Delsarte–Yudin bounds for 47 quaternionic lines on ℍP² with the Riesz repulsion 1/r^(3/2)

N = 47 lines in quaternionic 3-space act as classical particles. Unit vectors x and y have the distance r = √(1 − |⟨x,y⟩|²). The energy E sums 1/r^(3/2) over all 1081 pairs, and E₀ is its minimum.

Bounds are rounded outwards (lower ones down, upper ones up). Gaps come from the printed bounds.

With t = |⟨x,y⟩|², a pair has f(t) = 1/(1 − t)^(3/4). The zonal polynomials of ℍP² are P₁ = (3t − 1)/2, P₂ = (28t² − 21t + 3)/10, P₃ = (30t³ − 36t² + 12t − 1)/5, P₄ = (99t⁴ − 165t³ + 90t² − 18t + 1)/7, … By the addition theorem, each structure factor S_k = 1 + (2/47) Σ_pairs P_k(t) is a sum of squares. For h = Σ c_k P_k,
E = 1104.5 c₀ − 23.5 h(1) + Σ_pairs (f − h) + 23.5 Σ_(k≥1) c_k S_k,
so E₀ ≥ 1104.5 c₀ − 23.5 h(1) if h ≤ f and c₁, c₂, … ≥ 0.

Where should h touch f? The uniform moments are ⟨t^j⟩ = 1/3, 1/7, 1/14, 5/126, … If S₁ to S_m vanished, a particle's 46 partners would have Σ t^j = 47⟨t^j⟩ − 1 = 44/3, 40/7, 33/14, 109/126, … up to j = m. Rule m, the Gauss or Radau quadrature for these sums, puts w partners at each root t of a polynomial. As f's derivatives are nonnegative, its Hermite interpolant there is an h ≤ f. Each has c_k ≥ 0, and proves E₀ ≥ 23.5 Σ w f. The last column is the rule's own 1 + Σ w P_(m+1)(t), which no real configuration can make negative. All entries are calculated from the unrounded t and w.
m | polynomial | t (w) | f(t) | lower bound | S_(m+1)
1 | 69t − 22 | 0.319 (46) | 1.334 | 1441.7 | −2.9
2 | t(77t − 30) | 0 (8.36), 0.390 (37.64) | 1.000, 1.448 | 1477.39 | −0.78
3 | 448t² − 231t + 18 | 0.096 (14.34), 0.420 (31.66) | 1.078, 1.505 | 1482.747 | 1.7
At m = 4, the rule has a root outside (0, 1). Rule 3 has S₅ = 1.3, S₆ = 0.50, S₇ = 1.1, S₈ = 1.1, S₉ = 0.95, and nothing negative up to k = 16, so by duality those degrees add nothing.

For an explicit h of degree 3, round the nodes to 0.1, 0.1, 0.4, 0.4 (doubled where h is tangent). Calculated unrounded and shown to 6 decimals, f's divided differences are
order 0: 1.082226, 1.082226, 1.466853, 1.466853
order 1: 0.901855, 1.282088, 1.833566
order 2: 1.267443, 1.838259
order 3: 1.902719
h = 1.082226 + 0.901855(t − 0.1) + 1.267443(t − 0.1)² + 1.902719(t − 0.1)²(t − 0.4)
= 0.997104 + 0.819611t + 0.125812t² + 1.902719t³
= 1.42419 + 1.243553 P₁ + 0.860384 P₂ + 0.31712 P₃.
Here f − h = (t − 0.1)²(t − 0.4)² f⁽⁴⁾(ξ)/24 ≥ 0, h(1) = 3.845247 and E₀ ≥ 1482.65.

The best of 1000 numerical descents has, numerically, 29 kinds of site, with t from 0.0003 to 0.543. Its verified energy gives 1482.747 ≤ E₀ ≤ 1483.604. Random positions average 1565.25, so the correlation energy (the amount that the upper bound saves) is 81.65. Relative to the correlation energy, the gap is 51% at degree 1, 7.6% at 2 and 1.0% at 3.

Of the remaining gap of 0.857, Σ (f − h) supplies 87.1% (all shares are uncertified, and from unrounded values). Here the trial's pairs are assigned to the relaxed optimum's nearest shell in t:
r | partners, relaxed | partners, trial | share of gap
0.762 | 31.7 | 31.7 | 55.5%
0.951 | 14.3 | 14.3 | 31.6%
The S_k supply 12.9%. Forbidding P_k at degree 3 adds the last column to the relative gap. A 0 means zero within the solvers' tolerance.
k | c_k | relaxed S_k | trial S_k | share of gap | loss
1 | 1.25 | 0 | 4.2×10⁻⁶ | under 0.1% | 379%
2 | 0.885 | 0 | 0.00052 | 1.3% | 50%
3 | 0.335 | 0 | 0.013 | 11.6% | 6.6%

No slack term can exceed the gap, so a ground state has every r ≥ 0.41 (by interval bounds on the last f − h; the trial's least is 0.676) and S₁ ≤ 0.857/(23.5c₁) ≤ 0.030.